Replacing an exponential by a rational function for an exponential well in four dimensions

(a) A particle in four dimensions has H = −∇² + V with V = −150e^(−r) (ħ²/2m = 1). E₀ is its lowest energy. Enclose E₀ using only rational arithmetic for the lower bound.
(b) E₀ is its lowest energy with angular momentum ℓ = 1. The rest is as in (a).
(c) E₀ is its lowest energy with angular momentum ℓ = 2. The rest is as in (a).

Bounds are rounded outwards (lower ones down, upper ones up). Gaps and percentages come from the rounded numbers as printed.

(a) The ground state has no node, so work among radial states. Here ∇²ψ = ψ″ + 3ψ′/r, with weight r³.

For real W(r), integrating ‖ψ′ + Wψ‖² by parts gives H = A†A + U, with A = d/dr + W and U = V + div W − W², where div W = W′ + 3W/r (it is enough to treat ψ that vanish near r = 0). As A†A ≥ 0, E₀ ≥ inf U, and a number lies under U if the difference can be written with no negative term. Cutting the series of e^r makes the well deeper, so V may be replaced by a rational function under it.

With V ≥ −150/(1 + r) and W = (9r + 2)/(r + 1),
  div W − W² = −3(27r³ + 3r² − 12r − 2)/(r(r + 1)²)
  r(r + 1)²(U + 449/5) = 44r³/5 + 103r²/5 − 121r/5 + 6 = (r − 1/2)²(44r/5 + 72/5) + 15(r − 2/5)² ≥ 0
so E₀ ≥ −449/5 = −89.8.

With V ≥ −150/(1 + r + r²/2) and W = (90r + 1)/(3(r² + 2r + 2)),
  div W − W² = −(7560r³ − 1443r² − 2171r − 18)/(9r(r² + 2r + 2)²)
  r(r² + 2r + 2)²(U + 1303/16) = 1303r⁵/16 + 1303r⁴/4 − 977r³/2 + 1271r²/6 − 1189r/36 + 2 = (r − 1/2)²[(1303/16)r(r − 1/6)² + (1303/3)(r − 1/8)² + 1339r/288 + 233/192] + 35r²/96 + 899r/2304 ≥ 0
so E₀ ≥ −1303/16 > −81.5.

Upper bound. With the true V, ψ = e^(−ar) has ⟨H⟩ = a² − 150(2a/(2a + 1))⁴, least near a = 4.45. For a = 9/2, E₀ ≤ 81/4 − 150(9/10)⁴ = −15633/200 < −78.1.

So −81.5 ≤ E₀ ≤ −78.1, a gap of 17% of the kinetic energy (19.7). Numerically (uncertified) E₀ ≈ −79.97. On the same scale the lower bounds −89.8 and −81.5 miss it by 50% and 7.8%, and the upper by 9.5%.

(b) Writing ψ = rYf(r), with Y a spherical harmonic, makes f a radial function in 6 dimensions, with ∇²f = f″ + 5f′/r and weight r⁵.

For real W(r), integrating ‖f′ + Wf‖² by parts gives H = A†A + U, with A = d/dr + W and U = V + div W − W², where div W = W′ + 5W/r (it is enough to treat f that vanish near r = 0).

With V ≥ −150/(1 + r) and W = 2(4r + 1)/(r + 1),
  div W − W² = −2(32r³ − 4r² − 26r − 5)/(r(r + 1)²)
  r(r + 1)²(U + 372/5) = 52r³/5 + 34r²/5 − 118r/5 + 10 = (r − 2/3)²(52r/5 + 611/30) + (3/10)(r − 16/9)² ≥ 0
so E₀ ≥ −372/5 = −74.4.

With V ≥ −150/(1 + r + r²/2) and W = 2(39r + 1)/(3(r² + 2r + 2)),
  div W − W² = −2(2574r³ − 1023r² − 1426r − 30)/(9r(r² + 2r + 2)²)
  r(r² + 2r + 2)²(U + 64) = 64r⁵ + 256r⁴ − 360r³ + 418r²/3 − 244r/9 + 20/3 = r(r − 7/12)²(64r² + 992r/3 + 4) + (850/27)(r − 123/272)² + 1495/6528 ≥ 0
so E₀ ≥ −64.

Upper bound. With the true V, f = e^(−ar) has ⟨H⟩ = a² − 150(2a/(2a + 1))⁶, least near a = 4.83. For a = 5, E₀ ≤ 25 − 150(10/11)⁶ < −59.6.

So −64.0 ≤ E₀ ≤ −59.6, a gap of 19% of the kinetic energy (23.5). Numerically (uncertified) E₀ ≈ −60.94. On the same scale the lower bounds −74.4 and −64.0 miss it by 57% and 13%, and the upper by 5.7%.

(c) Writing ψ = r²Yf(r), with Y a spherical harmonic, makes f a radial function in 8 dimensions, with ∇²f = f″ + 7f′/r and weight r⁷.

For real W(r), integrating ‖f′ + Wf‖² by parts gives H = A†A + U, with A = d/dr + W and U = V + div W − W², where div W = W′ + 7W/r (it is enough to treat f that vanish near r = 0).

With V ≥ −150/(1 + r) and W = 4,
  div W − W² = −4(4r − 7)/r
  r(r + 1)(U + 322/5) = 242r²/5 − 368r/5 + 28 = (242/5)(r − 92/121)² + 12/605 ≥ 0
so E₀ ≥ −322/5 = −64.4.

With V ≥ −150/(1 + r + r²/2) and W = 26r/(r² + 2r + 2),
  div W − W² = −52(10r² − 7r − 8)/(r² + 2r + 2)²
  (r² + 2r + 2)²(U + 50) = 50r⁴ + 200r³ − 420r² + 164r + 16 = r(r − 17/20)²(50r + 285) + (227/8)(r − 3/4)² + 13r/20 + 5/128 ≥ 0
so E₀ ≥ −50.

Upper bound. With the true V, f = e^(−ar) has ⟨H⟩ = a² − 150(2a/(2a + 1))⁸, least near a = 5.04. For a = 5, E₀ ≤ 25 − 150(10/11)⁸ < −44.9.

So −50.0 ≤ E₀ ≤ −44.9, a gap of 20% of the kinetic energy (25.7). Numerically (uncertified) E₀ ≈ −45.79. On the same scale the lower bounds −64.4 and −50.0 miss it by 72% and 16%, and the upper by 3.5%.